A sum of squares for an Ising–XXZ model on the complete bipartite graph of 3 + 4 sites

Each site has a spin ½ with Pauli matrices X, Y, Z, and a string is a product of these. Enclose the lowest eigenvalue E₀ of
  (a) H = 3Z₁Z₄ + 3Z₁Z₅ + 3Z₁Z₆ + 3Z₁Z₇ + 3Z₂Z₄ + 3Z₂Z₅ + 3Z₂Z₆ + 3Z₂Z₇ + 3Z₃Z₄ + 3Z₃Z₅ + 3Z₃Z₆ + 3Z₃Z₇ + X₂X₄ + Y₂Y₄ + X₁X₇ + Y₁Y₇
  (b) H = Z₁Z₄ + Z₁Z₅ + Z₁Z₆ + Z₁Z₇ + Z₂Z₄ + Z₂Z₅ + Z₂Z₆ + Z₂Z₇ + Z₃Z₄ + Z₃Z₅ + Z₃Z₆ + Z₃Z₇ + 2X₁X₅ + 2Y₁Y₅ + 2X₃X₇ + 2Y₃Y₇

Bounds are rounded outwards (lower ones down, upper ones up). Unless stated otherwise, percentages come from the rounded numbers as printed.

(a) Giving each term its own lowest eigenvalue, E₀ ≥ −40. The aim is to write the energy as a constant plus squares A†A, whose means cannot be negative. H is unchanged by the site permutations (5 6) and (1 2)(4 7). Average the ground state over the group that these generate, and write ≃ between operators that then have equal means. Then H ≃ 6Z₁Z₄ + 12Z₁Z₅ + 6Z₁Z₇ + 6Z₃Z₄ + 6Z₃Z₅ + 2X₁X₇ + 2Y₁Y₇. In A†A, two strings with real coefficients leave a cross term only if they commute, and a relative factor i reverses that. Take
  A₁ = 12 + 6Z₂Z₆ + 3Z₂Z₇ + 3Z₃Z₄ + X₂X₄ + Y₂Y₄
    A₁² = 200 + 144Z₂Z₆ + 72Z₂Z₇ + 72Z₃Z₄ + 24X₂X₄ + 24Y₂Y₄ + 36Z₆Z₇ + 36Z₂Z₃Z₄Z₆ + 18Z₂Z₃Z₄Z₇ − 2Z₂Z₄ ≃ 200 + 144Z₁Z₅ + 72Z₁Z₄ + 72Z₃Z₄ + 24X₁X₇ + 24Y₁Y₇ + 36Z₄Z₅ + 36Z₁Z₃Z₅Z₇ + 18Z₁Z₃Z₄Z₇ − 2Z₁Z₇
Let W = A₁², and compare it with the energy term by term:
operator | coefficient in W | in 12H
Z₁Z₄ | 72 | 72
Z₁Z₅ | 144 | 144
Z₁Z₇ | −2 | 72
Z₃Z₄ | 72 | 72
Z₃Z₅ | 0 | 72
X₁X₇ | 24 | 24
Y₁Y₇ | 24 | 24
Z₄Z₅ | 36 | 0
Z₁Z₃Z₅Z₇ | 36 | 0
Z₁Z₃Z₄Z₇ | 18 | 0
1 | 200 | 0
So 12H ≃ W − 200 + 74Z₁Z₇ + 72Z₃Z₅ − 36Z₄Z₅ − 36Z₁Z₃Z₅Z₇ − 18Z₁Z₃Z₄Z₇. As ⟨W⟩ ≥ 0 and no string's mean exceeds 1 in size, E₀ ≥ (−200 − 74 − 72 − 36 − 36 − 18)/12 = −109/3 ≥ −36.3334.

For an upper bound, take the uniform mixture with Z₁Z₄ = Z₂Z₄ = Z₁Z₅ = Z₃Z₅ = Z₂Z₆ = Z₂Z₇ = −1. Only products of the fixed strings have nonzero means, so ⟨Z₁Z₆⟩ = ⟨Z₁Z₇⟩ = ⟨Z₂Z₅⟩ = ⟨Z₃Z₄⟩ = ⟨Z₃Z₆⟩ = ⟨Z₃Z₇⟩ = −1, ⟨X₂X₄⟩ = ⟨Y₂Y₄⟩ = ⟨X₁X₇⟩ = ⟨Y₁Y₇⟩ = 0. This gives ⟨H⟩ = 3·(−1) + 3·(−1) + 3·(−1) + 3·(−1) + 3·(−1) + 3·(−1) + 3·(−1) + 3·(−1) + 3·(−1) + 3·(−1) + 3·(−1) + 3·(−1) = −36.

Hence −36.3334 ≤ E₀ ≤ −36, a gap of 0.93% of the trial energy's depth below the spectrum's mean (at 0). Numerically (uncertified) E₀ ≈ −36.2663, so the upper bound has 80% of the slack.

(b) Term by term, E₀ ≥ −20. H is unchanged by the site permutations (4 6) and (1 3)(5 7). Average the ground state over the group that these generate, and write ≃ between operators that then have equal means. Then H ≃ 4Z₁Z₄ + 2Z₁Z₅ + 2Z₁Z₇ + 2Z₂Z₄ + 2Z₂Z₅ + 4X₁X₅ + 4Y₁Y₅. Take
  A₁ = 8 + 2Z₂Z₇ + 4Z₃Z₆ + 3X₃X₇ + 2Y₃Y₇ − iY₁X₅Z₇
    A₁†A₁ = 98 + 32Z₂Z₇ + 64Z₃Z₆ + 48X₃X₇ + 32Y₃Y₇ + 16Z₂Z₃Z₆Z₇ − 12Z₃Z₇ − 6Y₁X₃X₅Y₇ + 4Y₁Y₃X₅X₇ ≃ 98 + 32Z₂Z₅ + 64Z₁Z₄ + 48X₁X₅ + 32Y₁Y₅ + 16Z₁Z₂Z₄Z₅ − 12Z₁Z₅ − 6X₁Y₃Y₅X₇ + 4Y₁Y₃X₅X₇
  A₂ = 6 + 8Z₁Z₇ + 3Y₃Y₇ + 2iY₁X₅Z₇ − 3iX₁Y₅Z₇
    A₂†A₂ = 122 + 96Z₁Z₇ + 36Y₃Y₇ + 32X₁X₅ + 48Y₁Y₅ − 12Y₁Y₃X₅X₇ + 18X₁Y₃Y₅X₇ − 12Z₁Z₅ ≃ 122 + 96Z₁Z₇ + 84Y₁Y₅ + 32X₁X₅ − 12Y₁Y₃X₅X₇ + 18X₁Y₃Y₅X₇ − 12Z₁Z₅
Let W = 3A₁†A₁ + A₂†A₂:
operator | in W | in 48H
Z₁Z₄ | 3·64 = 192 | 192
Z₁Z₅ | 3·(−12) − 12 = −48 | 96
Z₁Z₇ | 96 | 96
Z₂Z₄ | 0 | 96
Z₂Z₅ | 3·32 = 96 | 96
X₁X₅ | 3·48 + 32 = 176 | 192
Y₁Y₅ | 3·32 + 84 = 180 | 192
Z₁Z₂Z₄Z₅ | 3·16 = 48 | 0
X₁Y₃Y₅X₇ | 3·(−6) + 18 = 0 | 0
Y₁Y₃X₅X₇ | 3·4 − 12 = 0 | 0
1 | 3·98 + 122 = 416 | 0
So 48H ≃ W − 416 + 144Z₁Z₅ + 96Z₂Z₄ + 16X₁X₅ + 12Y₁Y₅ − 48Z₁Z₂Z₄Z₅. Thus E₀ ≥ (−416 − 144 − 96 − 16 − 12 − 48)/48 = −61/4 = −15.25.

For an upper bound, take these blocks side by side (unnormalized, with Z = 1 on ↑):
  5|↑↓⟩ − 2|↓↑⟩ on sites 1 and 5, with ⟨Z₁⟩ = 21/29, ⟨Z₅⟩ = −21/29, ⟨X₁X₅⟩ = ⟨Y₁Y₅⟩ = −20/29, ⟨Z₁Z₅⟩ = −1
  |↑↓⟩ on sites 2 and 4, with ⟨Z₂⟩ = 1, ⟨Z₄⟩ = ⟨Z₂Z₄⟩ = −1
  5|↑↓↓⟩ − 2|↓↓↑⟩ on sites 3, 6 and 7, with ⟨Z₃⟩ = 21/29, ⟨Z₆⟩ = ⟨Z₃Z₇⟩ = −1, ⟨Z₇⟩ = ⟨Z₃Z₆⟩ = −21/29, ⟨X₃X₇⟩ = ⟨Y₃Y₇⟩ = −20/29
A term's mean is the product of its parts' means in the blocks. This gives ⟨H⟩ = (21/29)·(−1) − 1 + (21/29)·(−1) + (21/29)·(−21/29) − 1 − 21/29 − 1 − 21/29 + (21/29)·(−1) + (21/29)·(−21/29) − 21/29 − 1 + 2·(−20/29) + 2·(−20/29) + 2·(−20/29) + 2·(−20/29) ≤ −14.9108.

Hence −15.25 ≤ E₀ ≤ −14.9108, a gap of 2.3% of the trial energy's depth below the spectrum's mean (at 0). Numerically E₀ ≈ −14.9579, so the lower bound has 86% of the slack. Of the unrounded lower bound's slack in the ground state, in shares rounded to add up, the squares in turn hold 17%, 18%, and the leftover terms 65%.